A wire network of six cells at flux 1/4 per square

· · 1 1
2 3 4 5
2 · 6 ·
2 · · ·

Equal digits mark the unit squares of one cell, and thin wires follow the cells' outlines. With f = 1/4 flux quanta per square, bound the lowest eigenvalue λ of (−i d/ds − a)², where a is the vector potential along a wire and junctions are Kirchhoff. In a superconductor, λ sets the Little–Parks shift of Tc.

Bounds are rounded outwards (lower ones down, upper ones up). Percentages come from the printed bounds.

From the picture's lower left corner, the junctions are at A(1, 3), B(2, 3), C(3, 3), D(4, 3), E(1, 2), F(2, 2), G(3, 2). A ring of length P whose flux is δ from an integer costs at least (2πδ/P)². Share out each wire's kinetic energy among rings:

cells enclosed | wires | P | flux | level | share | share×level ≥
1 | BC BD CD | 6 | 1/2 | π²/36 | 1/4 | 0.0685
2 | AE AE′ | 8 | 3/4 | π²/256 | 1/4 | 0.0096
3 | AB AE BF EF | 4 | 1/4 | π²/64 | 1/4 | 0.0385
5 | CD CG DG | 4 | 1/4 | π²/64 | 1/4 | 0.0385
6 | FG FG′ | 4 | 1/4 | π²/64 | 1/4 | 0.0385
1, 4 | BD BF CD CG FG | 8 | 3/4 | π²/256 | 1/4 | 0.0096
2, 3, 4, 5 | AB AE′ BC CD DG EF FG | 14 | 3/2 | π²/196 | 1/4 | 0.0125
2, 3, 4, 6 | AB AE′ BC CG EF FG′ | 14 | 3/2 | π²/196 | 1/2 | 0.0251

No wire's shares may exceed 1 in all, and each wire collects share×level from every ring through it. The phase θ is for later.

wire | cells beside it | ℓ | θ = 2πf∫x dy | share used | cost per probability
AB | 3 | 1 | 0 | 1 | 0.0385 + 0.0125 + 0.0251 = 0.0761
AE | 2, 3 | 1 | −π/2 | 1/2 | 0.0096 + 0.0385 = 0.0481
AE′ | 2 | 7 | π | 1 | 0.0096 + 0.0125 + 0.0251 = 0.0472
BC | 1, 4 | 1 | 0 | 1 | 0.0685 + 0.0125 + 0.0251 = 0.1061
BD | 1 | 4 | −π | 1/2 | 0.0685 + 0.0096 = 0.0781
BF | 3, 4 | 1 | −π | 1/2 | 0.0385 + 0.0096 = 0.0481
CD | 1, 5 | 1 | 0 | 1 | 0.0685 + 0.0385 + 0.0096 + 0.0125 = 0.1291
CG | 4, 5 | 1 | −3π/2 | 1 | 0.0385 + 0.0096 + 0.0251 = 0.0732
DG | 5 | 2 | −2π | 1/2 | 0.0385 + 0.0125 = 0.0510
EF | 3 | 1 | 0 | 1 | 0.0385 + 0.0125 + 0.0251 = 0.0761
FG | 4, 6 | 1 | 0 | 3/4 | 0.0385 + 0.0096 + 0.0125 = 0.0606
FG′ | 6 | 3 | π/2 | 3/4 | 0.0385 + 0.0251 = 0.0636

The cheapest wire bounds the whole, so λ ≥ 0.0472, set by AE′. From above, London's trial state has constant modulus. If its phase winds (1, 1, 0, 0, 0, 0) times around the cells, its loop currents 2πj obey Kirchhoff's equations, with lengths as resistances and winding − flux as the source:

6j₁ − j₄ − j₅ = 1 − 1/2
8j₂ − j₃ = 1 − 3/4
−j₂ + 4j₃ − j₄ = −1/4
−j₁ − j₃ + 4j₄ − j₅ − j₆ = −1/4
−j₁ − j₄ + 4j₅ = −1/4
−j₄ + 4j₆ = −1/4

Thus j ≈ (0.0515, 0.0205, −0.0857, −0.1132, −0.0779, −0.0908), and Σj×(right side) ≈ 0.1228. Times 4π², over the total length 24, this gives λ ≤ 0.2020. The windings (0, 1, 0, 1, 0, 0) give the next-lowest value, 0.2854.

Solving on each wire gives an exact count. The levels below k² number Σ⌊kℓ/π⌋ plus the negative pivots of the Hermitian matrix with diagonal Σ cot kℓ and off-diagonals −Σexp(iθ)/sin kℓ.

Here every kℓ is below π, so only the pivots count.

k | pivots, A to G | count
0.3272 | 5.02, 7.18, 7.49, 3.42, 2.01, 1.22, 0.029 | 0
0.3273 | 5.01, 7.17, 7.49, 3.42, 2.01, 1.20, −0.041 | 1

The count gives 0.107059 ≤ λ ≤ 0.107126. The rings reach 44% of that upper bound, and London's exceeds it by 89%.

The three methods at this and other fields:

flux f | rings' bound, best shares | λ | London's bound | windings
1/20 | 0.0158 | 0.0198 to 0.0199 | 0.0200 | (0, 0, 0, 0, 0, 0)
1/10 | 0.0621 | 0.0783 to 0.0784 | 0.0797 | (0, 0, 0, 0, 0, 0)
1/5 | 0.0707 | 0.133 to 0.134 | 0.189 | (1, 1, 0, 0, 0, 0)
1/4 | 0.0481 | 0.107059 to 0.107126 | 0.202 | (1, 1, 0, 0, 0, 0)
3/10 | 0.0538 | 0.0941 to 0.0942 | 0.256 | (1, 1, 0, 0, 0, 0)
2/5 | 0.0532 | 0.114 to 0.115 | 0.274 | (1, 1, 0, 1, 0, 0)
1/2 | 0.135 | 0.156 to 0.157 | 0.350 | (1, 2, 0, 1, 0, 0)